SU(4) electrons at fillings 2/5, 2/3 and 5/2 of a Landau level that is 90% n = 1 and 10% n = 0, above a metal gate

Electrons with four degenerate flavours on the infinite plane are confined to a Landau level that is 90% n = 1 and 10% n = 0, with ν particles per flux quantum. Lengths are in magnetic lengths ℓ, and energies in e²/ℓ. A metal plane at distance 1.5 gives each charge an opposite image. The pair potential is v(r) = 1/r − 1/√(r² + 9), with transform v̂(k) = 2π(1 − exp(−3k))/k. The level's form factor is F = 1 − (9/20)x, with x = k². We bound ε, the least interaction energy per particle less the uniform mean field, over all flavour states, in this projected model.

Bounds are rounded outwards: lower ones and their terms down, and upper ones (the trial states' energies) up. Gaps and percentages come from the printed numbers.

The guiding centres Rⱼ have a structure factor s = ⟨|Σⱼ exp(ik·Rⱼ)|²⟩/N ≥ 0, averaged over angles and without the mean density's peak. Write x = k² and [f] = ∫s f exp(−x/2) dx. A particle has on average aₘ = 2ν − 2(−1)ᵐ + [Lₘ] ≥ 0 partners of relative angular momentum m, with Laguerre's Lₘ(x). Swapping a pair's flavours gives −(−1)ᵐ, so the SU(4) generators' structure factor, also nonnegative, has moments [Lₘ]′ = 15/2 − (5/4)aₘ for even m and −15/2 + (3/4)aₘ for odd m. Pairs of holes can't be negative in number either, so aₘ ≥ 20 − 40/ν for odd m and 12 − 24/ν for even m. With U = (1 − (9/20)x)² v̂/(4π), ε = ε₀ + [U]/2, where ε₀ = −½∫U exp(−x/2) dx = −0.3083332, rounded down. Since s ≥ 0, any W ≤ U has [W] ≤ [U], and any Y ≥ 0 has [Y] ≥ 0. A certificate is a W whose moment the constraints bound from below. Interval arithmetic proves each inequality for all x > 0.

ν = 2/5.
W = 0.062975L₀ + 0.0701L₂ + 0.0067L₃ = 0.139775 − 0.1603x + 0.0902x²/2 − 0.0067x³/6 ≤ U
Y = 0.0001L₀ ≥ 0

x | 0.5 | 1 | 2 | 2.8 | 4 | 7 | 10.9 | 15
U | 0.3738 | 0.1437 | 0.0035 | 0.0201 | 0.1596 | 0.8733 | 2.309 | 4.268
W | 0.0708 | 0.0235 | −0.0094 | 0.0200 | 0.1487 | 0.8446 | 2.305 | 4.114
Y | 0.0001 | 0.0001 | 0.0001 | 0.0001 | 0.0001 | 0.0001 | 0.0001 | 0.0001

So [W] − [Y]′ = 0.252 − 0.27955ν + 0.0631a₀ + 0.0701a₂ + 0.0067a₃, and ε ≥ −0.30834 + 0.07009 = −0.23825.

ν = 2/3.
W = 0.060675L₀ + 0.0657L₂ + 0.0048L₃ = 0.131175 − 0.1458x + 0.0801x²/2 − 0.0048x³/6 ≤ U
Y = 0.0001L₀ ≥ 0

x | 0.5 | 1 | 2.6 | 4 | 7 | 10 | 14.5
U | 0.3738 | 0.1437 | 0.0089 | 0.1596 | 0.8733 | 1.937 | 4.008
W | 0.0682 | 0.0246 | 0.0088 | 0.1376 | 0.7986 | 1.878 | 3.999
Y | 0.0001 | 0.0001 | 0.0001 | 0.0001 | 0.0001 | 0.0001 | 0.0001

So [W] − [Y]′ = 0.2424 − 0.26235ν + 0.0608a₀ + 0.0657a₂ + 0.0048a₃, and ε ≥ −0.30834 + 0.03375 = −0.27459.

ν = 5/2. No short certificate was found that gains much.

Upper bounds come from Hartree–Fock states with full flavours and one partly filled. Uniform occupation f of a flavour gives its particles fε₀. One crystal that converged poorly is left out.

State | ν = 2/5 | ν = 2/3 | ν = 5/2
uniform occupation | −0.1233 | −0.2055 | −0.2774
stripes | −0.1945 (period 4.6) | −0.2438 (period 4.7) | −0.2895 (period 4.6)
triangular Wigner crystal | −0.2004 | −0.2503 (of holes) | −0.2893
triangular crystal of 2-particle bubbles | −0.1967 | −0.2425 (of holes) | −0.2900
triangular crystal of 3-particle bubbles | −0.1752 | – | −0.2882

Optimized lower bounds follow, first from the pair constraints up to a given m, and last with one group of them left out.

Constraints | ν = 2/5 | ν = 2/3 | ν = 5/2 | Time
s ≥ 0 alone | −0.3084 | −0.3084 | −0.3084 | –
m ≤ 1 | −0.3084 | −0.3084 | −0.3084 | 0.03 s
m ≤ 3 | −0.2378 | −0.2742 | −0.3084 | 0.06 s
m ≤ 5 | −0.2378 | −0.2742 | −0.3084 | 0.07 s
m ≤ 7 | −0.2375 | −0.2741 | −0.3084 | 0.1 s
m ≤ 11 | −0.2372 | −0.2740 | −0.3084 | 0.1 s
m ≤ 15 | −0.2372 | −0.2740 | −0.3084 | 0.2 s
m ≤ 19 | −0.2372 | −0.2740 | −0.3084 | 0.3 s
m ≤ 19 without aₘ ≥ 0 | −0.3084 | −0.3084 | −0.3084 | –
m ≤ 19 without the flavour channel | −0.2372 | −0.2740 | −0.3084 | –
m ≤ 19 without hole pairs | – | – | −0.3084 | –

With gaps relative to the best trial energy:
At ν = 2/5, −0.2372 ≤ ε ≤ −0.2004 (18%); at maximal polarization, the pair constraints of the one partly filled flavour give ε ≥ −0.2341.
At ν = 2/3, −0.2740 ≤ ε ≤ −0.2503 (9.5%); at maximal polarization, the pair constraints of the one partly filled flavour give ε ≥ −0.2667.
At ν = 5/2, −0.3084 ≤ ε ≤ −0.2900 (6.3%); at maximal polarization, the pair constraints of the one partly filled flavour give ε ≥ −0.2960.

The first amplitudes at the relaxations' optima are uncertified, and 0 means under 0.0005. They're left out for ν = 5/2.

m | 0 | 1 | 2 | 3 | 4 | 5 | 6 | 7
pseudopotential Vₘ | 0.364 | 0.204 | 0.214 | 0.107 | 0.0706 | 0.0513 | 0.0394 | 0.0314
ν = 2/5: aₘ with pair constraints | 0 | 0.25 | 0 | 0 | 2.84 | 3.49 | 0 | 0
in the best trial state | 0 | 0.59 | 0 | 2.01 | 0 | 2.12 | 0 | 1.28
ν = 2/3: aₘ with pair constraints | 0 | 2.12 | 0 | 0 | 5.53 | 0 | 0 | 2.70
in the best trial state | 0 | 2.14 | 0 | 2.70 | 0 | 3.04 | 0 | 2.76